Sums of squares for the gap of a qutrit chain with a matrix-product ground state

On an infinite chain with the states |0⟩, |1⟩, |2⟩, Ω has amplitudes ⋯A(s₁)A(s₂)⋯, where
A(0) = [[1,0], [0,−2]]
A(1) = [[0,1], [0,0]]
A(2) = [[0,0], [2,0]]
In H = Σhᵢ, each h = P₁ + P₂ + P₃ + 3P₄ + 3P₅ acts on 2 adjacent sites. The P's project on the spans of these orthogonal vectors (squared norms in brackets):
P₁: φ₁ = |11⟩ (1)
P₂: φ₂ = |22⟩ (1)
P₃: φ₃ = 2|00⟩ − |12⟩ − 4|21⟩ (21)
P₄: φ₄ = 2|01⟩ + |10⟩ (5)
P₅: φ₅ = |02⟩ + 2|20⟩ (5)
Bound the bulk gap Δ.

All bounds are rounded outwards (lower ones down, upper ones up). The percentage width comes from the printed bounds.

The entries of A(s₁)A(s₂) give the 2-site states that occur in Ω:
(1,1): |00⟩ + 2|12⟩
(1,2): |01⟩ − 2|10⟩
(2,1): −4|02⟩ + 2|20⟩
(2,2): 4|00⟩ + 2|21⟩
They span 4 of 9 dimensions. Products of length 2 span all 2×2 matrices and 3 sites have exactly 4 zero-energy states. So on any longer stretch those differ only by their end indices, and Ω is the infinite chain's only one.

The transfer map E(X) = ΣA(s)XA(s)ᵀ is [[1,1], [4,4]] on X₁₁,X₂₂ and −2 on X₁₂ (likewise transposed). From (x + 2)²x(x − 5) = 0 its top eigenvalue is λ = 5, with left eigenvector L = diag(1, 1) and right R = diag(1, 4). The next in modulus is −2, so the correlation length is 1.09.

Upper bound. Superpose, with phases zˣ = e^(ikx), the states in which site x has B in place of A, where B(0) = 0, B(1) = e₂₂, B(2) = 0 in matrix units eᵢⱼ. A term of H feels only the copies with B under it, and each φ with N ≠ 0 contributes:
φ | N = ⟨φ|BA + zAB⟩ | weight × tr(N†LNR)/‖φ‖²
φ₁ | ze₁₂ | 4
φ₃ | −2e₂₁ | 4/21
φ₄ | (−2−4z)e₂₂ | 48 + (192/5) cos k
The sum 1096/21 + (192/5) cos k, over λ²tr(LR) = 125, is the energy per site: 1448/13125 at k = π. Copies 0,1,2,3 sites apart overlap by 4/25, 0, 0, 0, and the Fourier sum of all overlaps is the squared norm per site, 4/25. So Δ ≤ 362/525. The single mode Σₓe^(ikx)(Oₓ − ⟨O⟩)Ω with O = |1⟩⟨0| and k = π gives 0.734. Optimizing B on 1, 2, 3, 4, 5 sites (8, 24, 72, 216, 648 parameters, 2 s) gives Δ ≤ 0.6892, 0.666, 0.6602, 0.6591, 0.6589 at k = π.

A short certificate, checked exactly, is M = {h₁,h₂} + ΣᵢΣ_P aᵢ(P) g(P) Pᵢ ≥ 0, where h = Σg(P) P:
P | g | a₁, a₂ | g − Σa
P₁ | 1 | 0.45, 0.25 | 0.3
P₂ | 1 | 0.25, 0.45 | 0.3
P₃ | 1 | 0.35, 0.35 | 0.3
P₄ | 3 | 1.5, 1.2 | 0.3
P₅ | 3 | 1.2, 1.5 | 0.3
The anticommutators have total weight 1 at distance 1, as in H², and farther terms commute and have products ≥ 0. So the translates of M add up to at most H² − 0.3H, and Δ ≥ 0.3.

Lower bounds. Let εₘ be the least nonzero level of m consecutive terms with open ends. Terms more than 1 apart commute, so their products are ≥ 0, and ‖h‖ ≤ 3. Squaring the block and adding its translates, as Knabe did, then gives Δ ≥ (mεₘ − 3)/(m − 1). Gosset and Mozgunov's weights j(m + 1 − j) on the terms give (28/27)(ε₆ − 9/28) at m = 6. More flexibly, a semidefinite program makes Σᵢⱼhᵢhⱼ/(m − |i − j|) − γΣhᵢ/m + Y⊗1 − 1⊗Y ≥ 0 on the block, where Y acts on the excited states of m − 1 terms, within each class of strings that they connect. Over all translates Y cancels and only distant products are missing, so H² ≥ γH and Δ ≥ γ.
m | largest matrix | εₘ ≥ | Knabe | Gosset–Mozgunov | unknowns in Y | γ | seconds
2 | 7 | 0.7538 | none | none | 5 | 0.307 | 0.04
3 | 19 | 0.6933 | none | none | 59 | 0.585 | 0.08
4 | 51 | 0.6705 | none | 0.0839 | 525 | 0.643 | 0.3
5 | 141 | 0.6592 | 0.074 | 0.252 | 4407 | 0.6554 | 19
6 | 393 | 0.6528 | 0.183 | 0.343 | – | not run | 0.4

What mattered at m = 4. Each version of that inequality is limited by a worst block state (uncertified), whose products at distance 0, 1, … add up to about the best γ, in units of its energy.
version | % of its energy in the leading parts of h | products by distance | γ
Y = 0 | P₁: 27.8, P₂: 27.8, P₄: 21.8, P₅: 21.8, the rest: 0.8 | 1.872, −1.552, 0.036, 0.003 | 0.358
no products beyond distance 1 | P₄: 28, P₅: 28, P₃: 16, P₁: 14, the rest: 14 | 2.125, −1.646 | 0.479
full | P₄: 33, P₅: 33, P₁: 15, P₂: 15, the rest: 4 | 2.334, −1.758, 0.055, 0.013 | 0.643
The best trial state puts 15, 15, 2, 34, 34% of its energy in P₁, P₂, P₃, P₄, P₅ (averaged over 2 degenerate ones).

So 0.6554 ≤ Δ ≤ 0.6589, a width of 0.53% of the upper bound. A ring of 9 sites has gap 0.740 (uncertified), but these bounds are for the infinite chain.